Counting the levels of CH⁶⁺ under −8/9 at R = 3

An electron in ℝ³ has H = −½Δ − 6/r_A − 1/r_B in atomic units, with A and B fixed 3 apart. How many states, not counting spin, lie below E = −8/9?

Intervals for energies are rounded outwards (lower ends down, upper ends up). The percentage comes from the printed numbers.

The united atom, of charge 7, has n < 21/4 there, or 1 + 4 + 9 + 16 + 25 = 55 states. The classical phase space holds 45.7. None of this is a proof.

With ξ = (r_A+r_B)/3, η = (r_B−r_A)/3 and axial angular momentum ±m, 2r_Ar_B(H + 8/9) splits into
X = −∂(ξ²−1)∂ + m²/(ξ²−1) + 4(ξ²−1) − 21ξ and Y = −∂(1−η²)∂ + m²/(1−η²) + 4(1−η²) − 15η.
Its positive prefactor keeps the number of negative directions, so each pair of eigenvalues with αᵢ + βⱼ < 0 is one level under −8/9, whose united-atom name has l = j+m and n = i+l+1. On Laguerre and Legendre series X and Y are diagonal plus squares. Dropping all squares gives αᵢ ≥ 4(2i+m+1) − m²/4 − 43.3125 and βⱼ ≥ l(l+1) − 15. Keeping the squares among the first N and L coefficients raises these floors, and setting the other coefficients to zero gives ceilings. That brackets the number of levels at each m:
N | L | m=0 | m=1 | m=2 | m=3 | m=4 | m≥5 | states | time
0 | 0 | 0–38 | 0–27 | 0–19 | 0–12 | 0–6 | 0–2 | 0–170 | 1 ms
2 | 3 | 6–32 | 5–21 | 3–11 | 2–4 | 1 | 0 | 28–106 | 7 ms
3 | 5 | 10–23 | 8–12 | 5–6 | 3 | 1 | 0 | 44–67 | 9 ms
4 | 7 | 13–17 | 9–10 | 5 | 3 | 1 | 0 | 49–55 | 10 ms
5 | 9 | 13–15 | 9 | 5 | 3 | 1 | 0 | 49–51 | 10 ms
6 | 12 | 13–14 | 9 | 5 | 3 | 1 | 0 | 49–50 | 20 ms
8 | 16 | 13 | 9 | 5 | 3 | 1 | 0 | 49 | 20 ms

Here are the eigenvalues, each certified to a unit in its last place, and the last β with which each α has a negative sum. All of them grow with m, so the first empty m ends the list.
m = 0: α = −26.93, −20.08, −12.63, −2.23, 10.52, …; β = −8.91, 2.41, 10.94, 16.54, 23.42, 32.93, …. −26.93 pairs up to 23.42 (1sσ to 5gσ); −20.08 pairs up to 16.54 (2sσ to 5fσ); −12.63 pairs up to 10.94 (3sσ to 5dσ); −2.23 pairs up to −8.91 (4sσ).
m = 1: α = −26.5, −18.0, −8.4, 3.4, …; β = −2.5, 7.7, 15.6, 23.3, 32.9, …. −26.5 pairs up to 23.3 (2pπ to 5gπ); −18.0 pairs up to 15.6 (3pπ to 5fπ); −8.4 pairs up to 7.7 (4pπ, 5dπ).
m = 2: α = −25.55, −15.52, −4.31, …; β = 4.52, 14.17, 22.95, 32.85, …. −25.55 pairs up to 22.95 (3dδ to 5gδ); −15.52 pairs up to 14.17 (4dδ, 5fδ).
m = 3: α = −24.3, −12.9, −0.3, …; β = 12.4, 22.3, 32.7, …. −24.3 pairs up to 22.3 (4fφ, 5gφ); −12.9 pairs up to 12.4 (5fφ).
m = 4: α = −22.7, −10.2, …; β = 21.5, 32.5, …. −22.7 pairs up to 21.5 (5gγ).
m = 5: α = −21.0, …; β = 32.2, …. No sum is negative.
That makes exactly 13 + 2×(9 + 5 + 3 + 1) = 49 states.

Compared with the united atom, 5sσ, 5pσ, 5pπ and 5dδ have risen above −8/9. The last level in is 5fφ, in [−0.9039, −0.9038], and the first out is 5pσ, in [−0.8837, −0.8836]. Phase space was 6.7% too low.

At R = 6, X's last terms become 16(ξ²−1) − 42ξ, and Y's 16(1−η²) − 30η.
m = 0: α = −40.1, −29.8, −14.8, 3.6, 24.9, …; β = −19.6, −0.1, 16.1, 27.6, 33.4, 41.6, …. −40.1 pairs up to 33.4 (1sσ to 5gσ); −29.8 pairs up to 27.6 (2sσ to 5fσ); −14.8 pairs up to −0.1 (3sσ, 4pσ); 3.6 pairs up to −19.6 (4sσ).
m = 1: α = −36.76, −23.43, −6.51, 13.43, …; β = −9.04, 8.97, 23.33, 33.12, 41.63, …. −36.76 pairs up to 33.12 (2pπ to 5gπ); −23.43 pairs up to 23.33 (3pπ to 5fπ); −6.51 pairs up to −9.04 (4pπ).
m = 2: α = −32.7, −17.1, 1.6, …; β = 1.9, 18.4, 31.3, 41.6, …. −32.7 pairs up to 31.3 (3dδ to 5gδ); −17.1 pairs up to 1.9 (4dδ).
m = 3: α = −28.3, −10.6, …; β = 13.2, 28.6, …. −28.3 pairs up to 13.2 (4fφ).
m = 4: α = −23.5, …; β = 25.1, …. No sum is negative.
That makes exactly 12 + 2×(8 + 4 + 1) = 38 states. From R = 3, the list loses 5gγ, 5gφ, 5fφ, 5fδ, 5dπ and 5dσ.

At R = 12, X's last terms become 64(ξ²−1) − 84ξ, and Y's 64(1−η²) − 60η.
m = 0: α = −73.0, −47.5, −17.2, 16.9, 54.4, …; β = −41.5, −5.9, 26.0, 53.4, 69.9, 74.6, …. −73.0 pairs up to 69.9 (1sσ to 5gσ); −47.5 pairs up to 26.0 (2sσ to 4dσ); −17.2 pairs up to −5.9 (3sσ, 4pσ); 16.9 pairs up to −41.5 (4sσ).
m = 1: α = −61.5, −33.4, −1.1, 34.8, …; β = −22.8, 11.0, 40.9, 65.6, …. −61.5 pairs up to 40.9 (2pπ to 4fπ); −33.4 pairs up to 11.0 (3pπ, 4dπ); −1.1 pairs up to −22.8 (4pπ).
m = 2: α = −49.7, −19.3, 15.0, …; β = −3.9, 28.1, 55.7, …. −49.7 pairs up to 28.1 (3dδ, 4fδ); −19.3 pairs up to −3.9 (4dδ).
m = 3: α = −37.7, −5.1, …; β = 15.1, 45.3, …. −37.7 pairs up to 15.1 (4fφ).
m = 4: α = −25.4, …; β = 34.4, …. No sum is negative.
That makes exactly 11 + 2×(6 + 3 + 1) = 31 states. From R = 3, the list loses 5gγ, 5gφ, 5gδ, 5gπ, 5fφ, 5fδ, 5fπ, 5fσ, 5dπ and 5dσ.